A moment hierarchy for spins 1/2 on a hexagonal cupola

All 18 sites have spin s = 1/2. H = Σ J Sᵢ·Sⱼ over 30 bonds:
J = 1 on the path 1–2–…–12, the path 13–14–…–18, 1–12, 1–13, 2–13, 3–14, 4–14, 5–15, 6–15, 7–16, 8–16, 9–17, 10–17, 11–18, 12–18, 13–18
It has 262,144 states and 12 site symmetries. Enclose its ground-state energy E₀.

Bounds are rounded outwards (lower ones down, upper ones up). Gaps and percentages come from the printed bounds.

Luttinger–Tisza. As a matrix, J + diag(μ) ⪰ 0 for μ = 2 on {1…12} and 3 on {13…18}. Then H + ½Σ μSᵢ² is a sum of squares, and E₀ ≥ −½Σ μ s(s+1) = −½(12×2×0.75 + 6×3×0.75) ≥ −15.7500. With s² instead, unentangled states have ⟨H⟩ ≥ −5.2500.

Or split H into solvable pieces and their symmetry images, and add up the minima. S(A) sums the spins on the sites A:
  0.5 S₁₃·S(1,2,14,18) ≥ −0.5×(1/2)×(2 + 1) = −0.75 [6 images]
  0.5 S₁·S(2,12,13) ≥ −0.5×(1/2)×(3/2 + 1) = −0.625 [12 images]
Pairs in several pieces get their full J: 2×0.5 = 1 on 1–2, 1–12, 1–13, 13–14 (and pairs equivalent by symmetry). So E₀ ≥ −6×0.75 − 12×0.625 = −12. Luttinger–Tisza's optimum would make 0.5 S₁₃·S(1,2,14,18) ≈ −1.12, below its minimum.

From above, couple spins of sizes a and b to c (a ⊗ b → c), step by step. In a coupled state Sᵢ acts as gᵢS(A) (projection theorem), with g = 1 at first. Joining A to B adds the energy K times the product S(A)·S(B), where K = Σ J gᵢgⱼ over the bonds between them:
  Align S(1,18) to 1: g = 1/2.
  Align S(4,15) to 1: g = 1/2.
  Align S(5,14) to 1: g = 1/2.
  Align S(8,17) to 1: g = 1/2.
  Align S(9,16) to 1: g = 1/2.
  Align S(12,13) to 1: g = 1/2.
  S₆ with S₇, 1/2 ⊗ 1/2 → 0: product (0 − 0.75 − 0.75)/2 = −0.75, K = 1, energy −0.75.
  S₁₀ with S₁₁, 1/2 ⊗ 1/2 → 0: product (0 − 0.75 − 0.75)/2 = −0.75, K = 1, energy −0.75.
  S(1,18) with S(12,13), 1 ⊗ 1 → 0: product (0 − 2 − 2)/2 = −2, K = 4×1×(1/2)×(1/2) = 1, energy −2.
  S₂ with S₃, 1/2 ⊗ 1/2 → 0: product (0 − 0.75 − 0.75)/2 = −0.75, K = 1, energy −0.75.
  S(8,17) with S(9,16), 1 ⊗ 1 → 0: product (0 − 2 − 2)/2 = −2, K = 4×1×(1/2)×(1/2) = 1, energy −2.
  S(4,15) with S(5,14), 1 ⊗ 1 → 0: product (0 − 2 − 2)/2 = −2, K = 4×1×(1/2)×(1/2) = 1, energy −2.
So E₀ ≤ −3×0.75 − 3×2 = −8.25, with S = 0.

Matrix-product states of spin 0 keeping 10, 30, 100 and 126 multiplets (1 s) certify E₀ ≤ −9.1297, −9.1606, −9.1611 and −9.1611. From below, minimize ⟨H⟩ over moments that obey ⟨O†O⟩ ≥ 0 for O in a growing span of operators, and two commutator conditions that any ground state meets. Quadratics are Sᵢ·Sⱼ, Sᵢ×Sⱼ and the symmetric traceless tensors SᵢᵃSⱼᵇ. Gaps are relative to the best trial energy, −9.1611:
  the identity and the 18 spins, which is Luttinger–Tisza with the best μ (18 moments, <0.1 s): E₀ ≥ −15.7500, gap 72%
  + quadratics on the 30 bonds (132 moments, 0.1 s): E₀ ≥ −9.7256, gap 6.2%
  + quadratics on 72 pairs within distance 2 (488 moments, 0.5 s): E₀ ≥ −9.5433, gap 4.2%
  + quadratics on all 153 pairs (842 moments, 3 s): E₀ ≥ −9.3725, gap 2.3%
  + ⟨[H, Sᵢ·Sⱼ×Sₖ]⟩ = 0 (842 moments, 2 s): E₀ ≥ −9.3357, gap 1.9%
  + ⟨[O†, [H, O]]⟩ ≥ 0 (842 moments, 10 s): E₀ ≥ −9.3129, gap 1.7%
  + Sᵢ(Sⱼ·Sₖ) and Sᵢ·Sⱼ×Sₖ on connected sites (2254 moments, 18 s): E₀ ≥ −9.1869, gap 0.28%
So −0.51039 ≤ E₀/18 ≤ −0.50895. Entanglement gains at least −5.25 + 9.1611 = 3.9111, and the enclosure's width, 0.0258, is 0.66% of that.

The quadratics gain 6.3775 in reaching −9.3725. That bound falls to −9.4942 (2% of the gain lost) without Sᵢ·Sⱼ, falls to −9.4689 (2% of the gain lost) without Sᵢ×Sⱼ and falls to −9.3945 (under 1% of the gain lost) without the tensors.

Uncertified mean ⟨Sᵢ·Sⱼ⟩ in the last relaxation (trial state in brackets), for 90 of the 153 pairs:
  distance 1: −0.103 (−0.097) on 6 pairs like 1–2, −0.618 (−0.620) on 6 pairs like 1–12, −0.214 (−0.216) on 12 pairs like 1–13, −0.382 (−0.378) on 6 pairs like 13–14
  distance 2: 0.072 (0.069) on 12 pairs like 1–3, 0.083 (0.082) on 12 pairs like 1–14, 0.138 (0.140) on 12 pairs like 1–18
  distance 3: −0.078 (−0.076) on 6 pairs like 1–4
  distance 4: 0.069 (0.069) on 12 pairs like 1–5
  distance 5: 0.0003 (−0.003) on 6 pairs like 1–7
The pieces' gap of 31% arises as the trial state's unrounded correlations give 0.5 S₁₃·S(1,2,14,18) ≈ −0.59 against −0.75 and 0.5 S₁·S(2,12,13) ≈ −0.47 against −0.625.

With ⟨H⟩ at most the trial energy, quadratics and commutators certify that in any ground state ⟨Sᵢ·Sⱼ⟩, averaged over the 6 pairs like 1–2, is in [−0.296, −0.023], out of [−0.75, 0.25]. Likewise S(S+1) ≤ 1.4, so the total spin is 0.